Boundary terms in a cluster bound for the Hubbard model with exchange on the trimerized chain at n = 1

Spin-½ electrons move on an infinite one-dimensional lattice with sites A, B and C in each cell. Each cell's bonds, with the far end's cell offset in brackets, are of two types:
  α (in trimers): A–B, B–C, with t = 1, J = 0.5
  β (between trimers): C–A(1), with t = 0.5, J = 0.12
Each site has two bonds.

  H = Σ_bonds [−t T_ij + J S_i·S_j] + Σ_sites (U/2) q_i²,

with T_ij = Σ_σ (c†_iσ c_jσ + h.c.), q_i = n_i − 1 and S_i the spin at i. Here U = 1. There is n = 1 electron per site, and e is the ground-state energy per site.

Take the cluster A0 B0 C0 A1 B1 C1, with sites numbered 1 to 6 in that order. Sites are named by position, so B1 is site B of cell 1. Which equalities between the means of equivalent operators raise its lower bound on e most, starting from equal weights?

Bounds are rounded outwards (lower ones down, upper ones up). Gaps and percentages come from the printed numbers.

Averaging a ground state over the lattice's symmetries keeps its energy and gives equivalent terms equal means. The equivalent sites are A ~ C. So if a cluster operator h has the same total coefficient, for each type of term, as one cell of H, then 3e = ⟨h⟩, which is at least the lowest level λ of h over all sectors of particle number and Sᶻ. Particle–hole symmetry makes a chemical potential unnecessary. A cluster's means refer to the lowest state of h, or to a mixture if there are several. The cluster has the bonds α 12 23 45 56, β 34. Equal weights give
  h = −0.5(T_12 + T_23 + T_34 + T_45 + T_56) + 0.25(q_1² + q_2² + q_3² + q_4² + q_5² + q_6²) + 0.25(S_1·S_2 + S_2·S_3 + S_4·S_5 + S_5·S_6) + 0.12 S_3·S_4,
and e ≥ −1.0312. The largest sector has 400 states. Some of the means that should agree are (uncertified)
  q_1² 0.340, q_3² 0.390;
  T_12 1.679, T_23 0.902;
  S_1·S_2 −0.392, S_2·S_3 −0.119.

Upper bounds come from trial states. Uncorrelated sites, filled at random so as to minimize just the on-site terms, have energy 0. A Hartree–Fock state in a doubled cell (local spins up to 0.15, hardly any net spin) gives e ≤ −0.8977. Matrix-product states of bond dimension 16, 40 and 100 give e ≤ −0.9340, −0.9376 and −0.9379. A gap is the distance from a lower bound to −0.9379, relative to the energy 0.9379 gained over the uncorrelated sites.

If operators F and G are equivalent in the lattice, a multiple of F − G may be added to h, and the best one forces ⟨F⟩ = ⟨G⟩. Below, operators are averaged over the permutations generated by (1 6)(2 5)(3 4). We write Y_ij = Σ_σ (c†_iσ c_jσ + h.c.)(n_i,−σ − n_j,−σ)². For the five types of operator whose means disagree most, among simple ones on up to three orbitals, imposing just the most violated relation gives
  Y_12 − Y_23, with mean 0.924: e ≥ −0.9914;
  T_12 − T_23, with mean 0.777: e ≥ −0.9938;
  q_3² T_12 − q_1² T_23, with mean 0.342: e ≥ −1.0051;
  S_2·S_3 − S_1·S_2, with mean 0.273: e ≥ −0.9932;
  q_2 q_3 − q_1 q_2, with mean 0.181: e ≥ −1.0065.
Each step below makes such trials and keeps the best, reoptimizing all coefficients. An arrow is a translation, and ~ another symmetry.
step | F | G | their sites | ⟨F⟩, ⟨G⟩ before | both after | lower bound | its rise as a share of the starting gap
1 | Y_12 | Y_23 | A0 B0 ~ B0 C0 | 1.519, 0.595 | 1.050 | −0.9914 | 43%
2 | q_3² | q_1² | C0 ~ A0 | 0.397, 0.270 | 0.369 | −0.9821 | 10%
3 | T_12 | T_23 | A0 B0 ~ B0 C0 | 1.351, 1.342 | 1.347 | −0.9816 | 0.5%

Step 1 brings in operators that h did not contain. Rounded to three decimals, the final certificate adds to h
  0.037(Y_12 − Y_23) + 0.449(q_3² − q_1²) + 0.28(T_12 − T_23).
With 0, 1, 2, … electrons the lowest levels are about 1.50, 0.13, −1.13, −1.93, −2.68, −2.82, −2.945, −2.82, −2.68, −1.93, −1.13, 0.13, 1.50. The proved minimum gives e ≥ −2.9448/3 = −0.9816.

Optimizing the weights of H's terms imposes 3 relations and gives −0.9817. Whole families, with P_ij = c†_i↑ c†_i↓ c_j↓ c_j↑ + h.c. and X_ij = Σ_σ (c†_iσ c_jσ + h.c.)(n_i,−σ − ½), add to that:
family | more relations | lower bound | share of that gap closed
+ the families on up to two orbitals together | 5 | −0.9816 | 0.2%
+ the families on up to three orbitals together | 7 | −0.9816 | 0.2%
The families P_ij, Y_ij, q_i q_j, q_i² q_j², q_k² T_ij, X_ij and q_k² S_i·S_j, with seven relations in all, gain next to nothing alone and have no row. The last row took 0.2 s from a warm start, and the three chosen relations reach 100% of its gain over their starting point.

The gap 0.0437 of the best bound splits among the terms of H by the difference of their uncertified means:
term | coefficient per site | mean in the bound | in the best trial state | part of the gap
q_i² on A and C | 1/3 | 0.368 | 0.352 | −0.005
q_i² on B | 1/6 | 0.393 | 0.390 | −0.001
T_ij on α bonds | −2/3 | 1.347 | 1.324 | 0.015
S_i·S_j on α bonds | 1/3 | −0.249 | −0.250 | −0.0003
T_ij on β bonds | −1/6 | 1.085 | 0.887 | 0.033
S_i·S_j on β bonds | 0.04 | −0.190 | −0.147 | 0.002

Result: −0.9816 ≤ e ≤ −0.9379, a gap of 4.7%. The lower bound comes from step 3, as worked above. The best mean-field energy found, −0.8977, is too high by 0.0402 to 0.0839.